Vibrational levels v = 0 to 5 of ³¹P¹²⁸Te

The ²Π state of ³¹P¹²⁸Te, not rotating and with electron spin ignored, is modelled in cm⁻¹ on the whole line by

H = −1.731 d²/dx² + V, V = 30950y² + 1700y³ − 900y⁴ − 2100y⁵ + 600y⁶, y = 1 − e⁻ˣ < 1.

Here x = 1.6(r − 2.267) for a bond length r in Å, and the reduced mass 24.935 u gives the kinetic coefficient K = 1.731. V was fitted to CCSD(T)/def2-TZVPP energies from 2.05 to 2.54 Å (rms error 0.6 cm⁻¹ about its unrounded minimum) and made to keep a single well outside that range; the rounded numbers define H.

Enclose the eigenvalues E₀ < … < E₅. Could a single Morse curve have these 6 levels? All claims are about this model, not about experiment.

Bounds, including derived ones and any figure marked "at least", are rounded outwards (lower ones down, upper ones up). Unless stated otherwise, widths and differences come from the printed numbers.

A lower bound on E₅ from a trial function needs one on E₆ first. The Morse curve M = 30200(y + 0.0008)² − 1 lies under V, since V − M ≈ 0.9807 − 48.32y + 750y² + 1700y³ − 900y⁴ − 2100y⁵ + 600y⁶ is never negative for y ≤ 1 (Sturm's theorem). Its levels, 457.6456(v + ½) − 1.731(v + ½)² − 1, are lower bounds by the min–max principle: E₀ ≥ 227.3, E₁ ≥ 681.5, E₂ ≥ 1132.2, E₃ ≥ 1579.5, E₄ ≥ 2023.3, E₅ ≥ 2463.6 and E₆ ≥ 2900.5.

As trial functions take φ_v = exp(−(133.26 − v)x − 133.6e⁻ˣ) L_v^(266.52 − 2v)(267.2e⁻ˣ), with L a Laguerre polynomial. They are the eigenfunctions of a Morse curve close to 30897(y + 0.0012)², and their mean energies ε and variances σ² are rational. Kato's inequalities, ε − σ²/(β − ε) ≤ E_v ≤ ε + σ²/(ε − α) for E_(v−1) ≤ α < ε < β ≤ E_(v+1), pass each level's best bound so far to its neighbour. Going down, the first step is 2495.2816 − 61.836/(2900.5 − 2495.2816) for E₅. Going up from E₀ ≤ 231.038, the first step is 690.5871 + 24.66/459.5491 for E₁.

v | ε | σ² | lower | upper
0 | 231.0378 | 12.29 | 231.011 | 231.038
1 | 690.5871 | 24.66 | 690.532 | 690.641
2 | 1146.7961 | 21.96 | 1146.747 | 1146.845
3 | 1599.6547 | 19.47 | 1599.611 | 1599.698
4 | 2049.1531 | 29.52 | 2049.086 | 2049.219
5 | 2495.2816 | 61.836 | 2495.129 | 2495.421

Lehmann's method uses all functions at once: if (H − λ)(H − 2900.5) is negative on a j-dimensional space, at least j levels lie between λ and 2900.5, and as at most 6 lie below that, E_(6−j) > λ. Take exp(−(128.26 + k)x − 133.6e⁻ˣ) for k = 0, …, N − 1, which span φ₀ to φ₅ at N = 6. With Ritz values from above, the widths, in parts per million of the fundamental (459.6 cm⁻¹), are as follows. The first row is the table above, and the others are taken before rounding. Only the first row's time includes optimizing the exponents.

functions | E₀ | E₁ | E₂ | E₃ | E₄ | E₅ | time
one each | 59 | 240 | 210 | 190 | 290 | 640 | 600 ms
N = 6 | <0.001 | 0.050 | 2.3 | 22 | 59 | 280 | 7 ms
N = 10 | <0.001 | <0.001 | <0.001 | <0.001 | <0.001 | 0.21 | 9 ms
N = 14 | <0.001 | <0.001 | <0.001 | <0.001 | <0.001 | <0.001 | 10 ms

For v = 2, ε is provably below E_v (by 0.0074), so the mean alone would have been a false upper bound. The best of these enclosures for ³¹P¹²⁸Te, rounded outwards, are:

v | E_v | E_v − 2E_(v−1) + E_(v−2)
0 | [231.01249, 231.01250] | –
1 | [690.58712, 690.58713] | –
2 | [1146.80350, 1146.80351] | [−3.35827, −3.35823]
3 | [1599.65437, 1599.65438] | [−3.36553, −3.36549]
4 | [2049.13245, 2049.13246] | [−3.37281, −3.37277]
5 | [2495.23044, 2495.23045] | [−3.38011, −3.38007]

A Morse spectrum has equal second differences, so these levels are not one. Extrapolating it from the lowest three gives 10E₂ − 15E₁ + 6E₀ for v = 5. That lies in [2495.30299, 2495.30330], and is too high by at least 0.072 cm⁻¹.

Gaps and ratios use the printed bounds unless stated. Intermediate decimals and uncertified values are each rounded from full precision.